Lowest energy at 1 flux quantum per cell in a rectangular lattice with plane group pg

A spinless charge in the infinite plane has H = (−i∇ − A)² + V, with

V = −0.2 C₁ + 0.1 C₂ − 0.1 C₃
C₁ = cos x
C₂ = sin x cos y
C₃ = sin 2y

The coordinates are the phases bᵢ·r of the cell's reciprocal basis, so ∇² = ∂x² + 0.75∂y², with energies in units of ħ²b₁²/2m. Reciprocal vectors G = (h, j) have integer entries, and |G|² = h² + 0.75j². Lengths are in units of 1/b₁. The field B = curl A is uniform, and B times the cell's area is 2π × 1. Bound the bottom E₀ of the spectrum.

Bounds are rounded outwards (lower ones down, upper ones up) unless marked ≈, and the factors exp(−X/2) and √(1 − exp(−X)) below are rounded up. Percentages come from the printed numbers.

The cell's area is 4π²/√0.75, so B ≈ 0.13783, and without V the Landau levels are (2n + 1)B. Term by term V ≥ −(0.2×1 + 0.1×1 + 0.1×1) = −0.4, and subdividing the cell proves V ≥ v = −0.313. Hence E₀ ≥ B + v ≥ −0.1752. By the diamagnetic inequality, E₀ is also at least its value with no field, which plane waves put above −0.0228. To mix the two, let K = (−i∇ − A)² ≥ B and write H = 0.6K + (0.4K + V). The bracket is at least the bottom of −0.4∇² + V, which plane waves put above −0.0528. So E₀ ≥ 0.6B − 0.0528 ≥ 0.0298, better than either.

Let P project on the lowest Landau level. It turns a wave exp(iG·r) into exp(−X/2) times a unitary, with X = |G|²/2B. These are the waves of V and V²:

wave | G² | sum of coefficients' sizes ≤ | X | exp(−X/2) ≤
C₁ | 1 | 1 | 3.628 | 0.164
C₂ | 1.75 | 1 | 6.35 | 0.042
C₃ | 3 | 1 | 10.9 | 0.005
C₄ = sin x sin y | 1.75 | 1 | 6.35 | 0.042
C₅ = cos 2y | 3 | 1 | 10.9 | 0.005
C₆ = cos 2x | 4 | 1 | 14.5 | 0.001
C₇ = cos x sin 2y | 4 | 1 | 14.5 | 0.001
C₈ = sin 2x cos y | 4.75 | 1 | 17.2 | 0.001
C₉ = cos 2x cos 2y | 7 | 1 | 25.4 | 0.001
C₁₀ = sin x sin 3y | 7.75 | 1 | 28.1 | 0.001
C₁₁ = cos 4y | 12 | 1 | 43.5 | 0.001

So ‖PVP‖ ≤ 0.2×0.164 + 0.1×0.042 + 0.1×0.005 = 0.0375. Each wave leaks out of the level with amplitude √(1 − exp(−X)), so the squared coupling to higher levels is at most (0.2×0.987 + 0.1×1 + 0.1×1)² ≤ 0.1580. It's also at most ‖PV²P‖, and
V² = 0.0275 − 0.01 C₄ + 0.0025 C₅ + 0.0175 C₆ + 0.04 C₇ − 0.02 C₈ − 0.0025 C₉ − 0.01 C₁₀ − 0.005 C₁₁
makes that at most 0.0275 + 0.01×0.042 + 0.0025×0.005 + 0.0175×0.001 + 0.04×0.001 + 0.02×0.001 + 0.0025×0.001 + 0.01×0.001 + 0.005×0.001 ≤ 0.0281. The two blocks of H are at least B − 0.0375 ≥ 0.10033 and 3B + v ≥ 0.10049. The 2×2 matrix with that diagonal and squared coupling 0.0281 gives E₀ ≥ −0.0673, which is no improvement. From above, the level's Gaussian state damps each wave by exp(−X). Centred at (0, 1/6)π, where C₁ ≈ 1.00, C₂ ≈ 0 and C₃ ≈ 0.87, it gives E₀ ≤ 0.1326.

The unitaries for (1, 0) and (0, 1) commute up to exp(±2πi × 1), so they reduce to plain phases exp(iθ₁) and exp(iθ₂). Now let P keep N levels. At each θ, Ritz's method gives an upper bound. Any E < (2N + 1)B + v is a lower one if no eigenvalue falls below it on subtracting [PV²P − (PVP)²]/[(2N + 1)B + v − E] (Schur). The best state's energy is stationary in θ, so a grid of half-spacing δ misses it by at most ½Σ|V(G)|(|h| + |j|)²δ² ≈ 0.500δ², an allowance that the lower bounds include.

N | (2N + 1)B + v | E₀ ≥ | E₀ ≤ | width/(B − E₀) | allowance for θ | time
1 | 0.10 | −0.0619 | 0.1047 | 296% | 0.0017 | 0.7 s
2 | 0.38 | 0.0268 | 0.1047 | 139% | 0.0017 | 0.4 s
4 | 0.93 | 0.0696 | 0.0922 | 40% | 0.0017 | 0.4 s
8 | 2.03 | 0.0786 | 0.0841 | 9.8% | 0.0017 | 0.4 s
32 | 8.65 | 0.0798 | 0.0816 | 3.2% | 0.0017 | 0.9 s

So 0.0798 ≤ E₀ ≤ 0.0816, and the lattice lowers the energy by between 0.0562 and 0.0581. The table's percentages take B − E₀ as 0.0562. At other fields:

flux quanta | B | E₀ | B − E₀
0 | 0 | [−0.0228, −0.0227] | [0.0227, 0.0228]
1 | 0.13783 | [0.0798, 0.0816] | [0.0562, 0.0581]
2 | 0.27566 | [0.1763, 0.1765] | [0.0991, 0.0994]